The best shape of cluster for the Hubbard model on the kagome lattice at n = 1

Spin-½ electrons move on an infinite two-dimensional lattice with sites A, B and C in each cell. Each cell's bonds, with the far end's cell offset in brackets, are A–B, A–C, B–C, B–A(1,0), C–A(0,1), B–C(1,−1). Each site has four bonds.

  H = −Σ_bonds t T_ij + Σ_sites U d_i,

with T_ij = Σ_σ (c†_iσ c_jσ + h.c.), n_i = n_i↑ + n_i↓ and d_i = n_i↑ n_i↓. Here t = 1 and U = 4. There is n = 1 electron per site, and e is the ground-state energy per site.

Which of these clusters of six sites gives the highest lower bound on e? Sites are named by position, so B10 is site B of cell (1,0).
  (a) A00 B00 A01 B01 A10 C10
  (b) A01 B01 B10 C10 A11 C11
  (c) A00 B00 C00 A01 B01 C10
  (d) A00 B00 C00 A01 B01 A10
  (e) B00 C00 A01 B01 A10 C10
  (f) A00 B00 C00 A01 B01 C01
  (g) A01 B01 C01 A02 C10 A11

Bounds are rounded outwards (lower ones down, upper ones up). Gaps come from the printed numbers.

Averaging a ground state over the lattice's symmetries keeps its energy and gives equivalent terms equal means. All sites are equivalent. So if a cluster operator h has the same total coefficient, for each type of term, as one cell of H − μ Σ n_i, then 3e − 3μ = ⟨h⟩, which is at least the lowest level λ of h over all sectors of particle number and Sᶻ. Each bound has its own best μ, and a cluster's means refer to a mixture of the lowest states of h with the right density. A cell has six bonds, so with the sites numbered as listed, equal weights are:
cluster | bonds | shape | weight of a bond | of a site
(a) | 12 25 34 46 56 | path | 6/5 | 1/2
(b) | 12 24 25 34 45 56 | triangle, three dangling sites | 1 | 1/2
(c) | 12 13 23 34 45 56 | triangle, three dangling sites | 1 | 1/2
(d) | 12 13 23 26 34 45 | triangle, three dangling sites | 1 | 1/2
(e) | 12 15 23 34 46 56 | 6-ring | 1 | 1/2
(f) | 12 13 23 34 45 46 56 | two triangles | 6/7 | 1/2
(g) | 12 13 23 25 26 34 56 | two triangles, one dangling site | 6/7 | 1/2

Upper bounds come from trial states. Uncorrelated sites, filled at random so as to minimize just the on-site terms, have energy 0. A Hartree–Fock state with no appreciable local spins and about equal densities on all sites gives e ≤ −0.7286. Separate strips holding 8/9 of the bonds, in matrix-product states of bond dimension 120, give e ≤ −0.7896. A gap is the distance from a lower bound to −0.7896, relative to the energy 0.7896 gained over the uncorrelated sites.

Each bound is at its best μ. N lists the particle numbers in one optimal mixture, with uncertified probabilities.
cluster | equal weights | optimized weights | gap | N | seconds
(a) | −1.9510 | −1.8033 | 128% | 6 | 0.5
(b) | −1.6129 | −1.2252 | 55% | 6 | 0.5
(c) | −1.6280 | −1.2422 | 57% | 5 (0.066), 6 (0.867), 7 (0.067) | 1
(d) | −1.6096 | −1.2305 | 56% | 5 (0.085), 6 (0.830), 7 (0.085) | 1
(e) | −1.8032 | −1.8032 | 128% | 6 | 0.2
(f) | −1.3236 | −1.1822 | 50% | 6 | 0.4
(g) | −1.3957 | −1.1750 | 49% | 6 | 0.7

Cluster (g) is best after optimization, while with equal weights (f) is best. Reweighting helps (b) most, by 0.3877.

The weights of (a), at μ = 2.12, round to
  h = −(T_12 + T_34)/2 − 3(T_25 + T_46)/2 − 2 T_56 + 0.36(d_1 + d_3)/2 + 4(d_2 + d_4)/2 + 7.64(d_5 + d_6)/2 − 0.3(n_1 + n_3)/2 − 2.12(n_2 + n_4)/2 − 3.94(n_5 + n_6)/2.
With 0, 1, 2, … electrons the lowest levels are about 0.00, −4.61, −8.24, −9.95, −11.23, −11.53, −11.770, −11.65, −11.47, −10.31, −8.72, −5.21, −0.72. The proved minimum gives e ≥ [−11.7697 + 2.12 × 3]/3 ≥ −1.8033.

The weights of (f), at μ = 2.97, round to
  h = −1.33(T_12 + T_56)/2 − 3.8(T_13 + T_23 + T_45 + T_46)/4 − 0.87 T_34 + 5.03(d_1 + d_2 + d_5 + d_6)/4 + 6.97(d_3 + d_4)/2 − 4.51(n_1 + n_2 + n_5 + n_6)/4 − 4.4(n_3 + n_4)/2.
The levels are about 0.00, −3.92, −7.32, −9.81, −12.12, −12.40, −12.458, −12.441, −12.02, −11.26, −10.50, −8.53, −5.82. The proved minimum gives e ≥ [−12.4579 + 2.97 × 3]/3 ≥ −1.1827. A separate certificate, not shown, has less rounded coefficients, and its own minimum over all particle numbers gives −1.1822.

For (g), at μ = 2.78, h is the sum over rows of the coefficient times the average of the operators.
operators | equal share | mean at equal shares (uncertified) | optimized coefficient, rounded
T_ij, total −6:
  T_12 | 1/7 | 1.36 | −1.23
  T_13 | 1/7 | 0.72 | −0.64
  T_23 | 1/7 | 0.68 | −1.3
  T_25, T_26 | 2/7 | 0.73 | −2.24
  T_34 | 1/7 | 1.54 | −0.13
  T_56 | 1/7 | 1.57 | −0.46
d_i, total 12:
  d_1 | 1/6 | 0.21 | 1.52
  d_2 | 1/6 | 0.14 | 5.97
  d_3 | 1/6 | 0.20 | 1.89
  d_4 | 1/6 | 0.29 | 0.07
  d_5, d_6 | 1/3 | 0.10 | 2.55
n_i, total −8.34:
  n_1 | 1/6 | 1.08 | −1.16
  n_2 | 1/6 | 0.89 | −3.84
  n_3 | 1/6 | 1.04 | −1.39
  n_4 | 1/6 | 1.23 | −0.01
  n_5, n_6 | 1/3 | 0.87 | −1.94
The levels are about 0.00, −5.40, −9.05, −10.53, −11.75, −11.843, −11.866, −11.858, −11.69, −11.02, −10.11, −8.31, −4.68. The proved minimum gives e ≥ [−11.8662 + 2.78 × 3]/3 = −1.1754. A separate certificate with less rounded coefficients gives −1.1750. Equal weights let ⟨T_56⟩ exceed ⟨T_23⟩ by 0.89, and the optimum brings both to about 0.92.

The gap 0.3854 of (g) splits among the terms of H by the difference of their uncertified means:
term | coefficient per site | mean in the bound | in the best trial state | part of the gap
T_ij | −2 | 0.9240 | 0.6875 | 0.473
d_i | 4 | 0.1683 | 0.1463 | −0.088

Two shapes can share H, each adding its own λ. Pairing (g) with (a), (b), (c), (d), (e) or (f) gains nothing at this precision.

Result: −1.1750 ≤ e ≤ −0.7896, a gap of 49%. The lower bound comes from the separate certificate for cluster (g). The best mean-field energy found, −0.7286, is too high by 0.0610 to 0.4464.

With U tripled, the optimized bounds become (a) −0.8836, (b) −0.5035, (c) −0.5495, (d) −0.5197, (e) −0.8829, (f) −0.5274 and (g) −0.4308, so the lead is unchanged.